A moment hierarchy for spins 5/2 on a polyhedron of 12 triangles and 6 hexagons

All 20 sites have spin s = 5/2. H = Σ J Sᵢ·Sⱼ over 36 bonds:
J = 1 on the path 1–2–…–20, 1–4, 1–5, 2–4, 2–12, 3–7, 4–6, 4–7, 5–10, 8–13, 9–16, 11–19, 14–18, 14–20, 15–18, 16–18, 17–19, 18–20
It has 3.7×10¹⁵ states and 12 site symmetries. Enclose its ground-state energy E₀.

Bounds are rounded outwards (lower ones down, upper ones up). Gaps and percentages come from the printed bounds.

Luttinger–Tisza. As a matrix, J + diag(μ) ⪰ 0 for μ = 2 on {1,3,6,15,17,20}, 3 on {2,5,7…14,16,19} and 1.5 on {4,18}. Then H + ½Σ μSᵢ² is a sum of squares, and E₀ ≥ −½Σ μ s(s+1) = −½(6×2×8.75 + 12×3×8.75 + 2×1.5×8.75) ≥ −223.13. With s² instead, unentangled states have ⟨H⟩ ≥ −159.38.

Or split H into solvable pieces and their symmetry images, and add up the minima. S(A) sums the spins on the sites A:
  0.5 S₂·S(1,3,12) ≥ −0.5×(5/2)×(15/2 + 1) = −10.625 [6 images]
  0.5 S₈·S(7,9,13) ≥ −0.5×(5/2)×(15/2 + 1) = −10.625 [6 images]
  0.25 S(1,2,4)² ≥ 0.25×(1/2)×(3/2) = 0.1875 [12 images]
Pairs in several pieces get their full J: 2×0.5 = 1 on 1–2, 1–4, 2–4, 2–12, 8–9 (and pairs equivalent by symmetry). Subtract the squares' s(s+1) terms, 9×8.75 = 78.75. So E₀ ≥ −6×10.625 − 6×10.625 + 12×0.1875 − 78.75 = −204. Luttinger–Tisza's optimum would make 0.5 S₈·S(7,9,13) ≈ −13.1, below its minimum.

Matrix-product states of spin 0 keeping 10, 30, 100 and 300 multiplets (34 s) certify E₀ ≤ −175.36, −177.55, −177.88 and −177.90. From below, minimize ⟨H⟩ over moments that obey ⟨O†O⟩ ≥ 0 for O in a growing span of operators, and two commutator conditions that any ground state meets. Quadratics are Sᵢ·Sⱼ, Sᵢ×Sⱼ and the symmetric traceless tensors SᵢᵃSⱼᵇ (also with i = j). Gaps are relative to the best trial energy, −177.90:
  the identity and the 20 spins, which is Luttinger–Tisza with the best μ (28 moments, <0.1 s): E₀ ≥ −223.13, gap 25%
  + quadratics on the 36 bonds (288 moments, 0.1 s): E₀ ≥ −180.52, gap 1.5%
  + quadratics on 90 pairs within distance 2 (1005 moments, 1 s): E₀ ≥ −179.15, gap 0.70%
  + quadratics on all 190 pairs (1757 moments, 7 s): E₀ ≥ −178.76, gap 0.48%
  + ⟨[H, Sᵢ·Sⱼ×Sₖ]⟩ = 0 (1757 moments, 7 s): E₀ ≥ −178.74, gap 0.47%
  + ⟨[O†, [H, O]]⟩ ≥ 0 (1757 moments, 21 s): E₀ ≥ −178.65, gap 0.42%
So −8.933 ≤ E₀/20 ≤ −8.895. Entanglement gains at least −159.38 + 177.9 = 18.52, and the enclosure's width, 0.75, is 4.0% of that.

The quadratics gain 44.37 in reaching −178.76. That bound falls to −182.77 (9% of the gain lost) without Sᵢ·Sⱼ, falls to −209.87 (70% of the gain lost) without Sᵢ×Sⱼ and barely changes without the tensors.

Uncertified mean ⟨Sᵢ·Sⱼ⟩ in the last relaxation (trial state in brackets), for 69 of the 190 pairs:
  distance 1: −6.09 (−6.17) on 12 pairs like 1–2, −2.64 (−2.70) on 6 pairs like 1–4, −1.37 (−1.05) on 6 pairs like 2–4, −6.73 (−6.72) on 6 pairs like 2–12, −6.85 (−6.83) on 6 pairs like 8–9
  distance 2: 6.01 (6.03) on 6 pairs like 1–3, −4.95 (−5.12) on 6 pairs like 1–7
  distance 3: 4.86 (4.96) on 6 pairs like 1–8
  distance 4: 4.71 (4.84) on 12 pairs like 1–14
  distance 5: −5.45 (−5.22) on 3 pairs like 1–15
The pieces' gap of 15% arises as the trial state's unrounded correlations give 0.5 S₂·S(1,3,12) ≈ −9.5 against −10.625, 0.5 S₈·S(7,9,13) ≈ −10.19 against −10.625 and 0.25 S(1,2,4)² ≈ 1.6 against 0.1875.

With ⟨H⟩ at most the trial energy, quadratics and commutators certify that in any ground state ⟨Sᵢ·Sⱼ⟩, averaged over the 6 pairs like 2–4, is in [−2.97, 0.51], which leaves its sign open. Likewise S(S+1) ≤ 18.5, so the total spin is at most 3.